Six quantum particles joined as a network of 7 bonds: bounds from springs

Six distinguishable particles of mass 1, except that numbers 1 and 4 have mass 4, move in the three-dimensional continuum at zero total momentum. They are bonded along 12, 14, 16, 23, 34, 45, 56, and H = Σpᵢ²/2mᵢ + Σ_bonds v(r), with ħ = 1. Bound the ground-state energy E for v = −1/r and v = r.

Bounds are rounded outwards (lower ones down, upper ones up), and the constants in their formulas in the safe direction. Percentages come from the printed numbers.

If the kinetic energy is at least Σap², with each p conjugate to its bond, then E is at least the sum of the lowest levels e(a) of ap² + v. The naive split divides each particle's 1/2m equally among its bonds. Any springs kr²/2 on the bonds give a split that wastes nothing: if their ground state has ⟨r²⟩ = (3/2)D on a bond, then a = kD²/2 and p = Σₗ⟨rₗ·r⟩pₗ/⟨r²⟩ (optimized Hall–Post). In the tables D, a and e are rounded down in turn, and sums count each bond of a row. For k = 1 the normal modes' z = ω² solve (z − 1)(2z − 3)(z − 3)(2z² − 8z + 5) = 0, and are 0.775, 1, 1.50, 3, 3.22, so Σω = ΣD ≈ 6.63.
bonds | naive a | D | a
12, 16, 34, 45 | 1/24 + 1/4 = 7/24 | 0.92926 | 0.43176
14 | 1/24 + 1/24 = 1/12 | 0.54131 | 0.14650
23, 56 | 1/4 + 1/4 = 1/2 | 1.18733 | 0.70487

For v = −1/r, scaling gives e(a) = −0.25/a. The best springs obey k ∝ 1/D^(3/2), solved by iteration (0.05 s) and rounded.
bond | naive e | e at k = 1 | tuned k | D | a | e
12 (×4) | −0.8572 | −0.5791 | 0.14 | 2.5236 | 0.4457 | −0.5610
14 | −3.0000 | −1.7065 | 1 | 0.6757 | 0.2282 | −1.0956
23 (×2) | −0.5000 | −0.3547 | 0.076 | 3.7482 | 0.5338 | −0.4684
Summing over bonds gives E ≥ −7.4288 (naive), −4.7323 (k = 1) and −4.2764 (tuned k). Parabolas α + 0.908 kr²/2 that touch v lie above it, so envelope theory gives Σα + (3/2)Σω ≤ −5.6998 + 3.9881 × √0.908, and E ≤ −1.8995. A Gaussian with variances sD has ⟨H⟩ ≤ 0.99702/s − 3.8039/√s, so E ≤ −3.6282 at s = 0.275. Write it as exp(−ρ²/4s). Any function of this hyperradius ρ sees at most −0.26588∇² − 13.981/ρ in 15 dimensions, the operator that reproduces those terms, so E ≤ −3.7508. A sum of 50 Gaussians reaches −4.0874 (12 s).
Thus −4.2764 ≤ E ≤ −4.0874. Relative to the best upper bound, the three splits fall short by 82%, 16% and 4.6%, and the envelope misses by 54%. Tuning the springs closes 71% of the gap left at k = 1.

For v = r, scaling gives e(a) ≥ 2.3381 a^(1/3). The best springs obey k ∝ 1/√D, solved by iteration (0.04 s) and rounded.
bond | naive e | e at k = 1 | tuned k | D | a | e
12 (×4) | 1.550 | 1.76716 | 0.73 | 1.09362 | 0.43654 | 1.77366
14 | 1.021 | 1.23256 | 1 | 0.57728 | 0.16662 | 1.28658
23 (×2) | 1.855 | 2.08081 | 0.63 | 1.45706 | 0.66875 | 2.04464
Summing over bonds gives E ≥ 10.931 (naive), 12.46282 (k = 1) and 12.47050 (tuned k). Parabolas α + 1.1 kr²/2 that touch v lie above it, so envelope theory gives Σα + (3/2)Σω ≤ 4.389 + 8.410 × √1.1, and E ≤ 13.210. A Gaussian with variances sD has ⟨H⟩ ≤ 2.10247/s + 11.7402 √s, so E ≤ 12.5063 at s = 0.504. Functions of its hyperradius see at most −0.560659∇² + 3.08222 ρ in 15 dimensions, so E ≤ 12.4971. A sum of 50 Gaussians reaches 12.4804 (15 s).
Thus 12.47050 ≤ E ≤ 12.4804. Relative to the best upper bound, the three splits fall short by 12%, 0.14% and 0.079%, and the envelope misses by 5.8%. Tuning the springs closes 44% of the gap left at k = 1.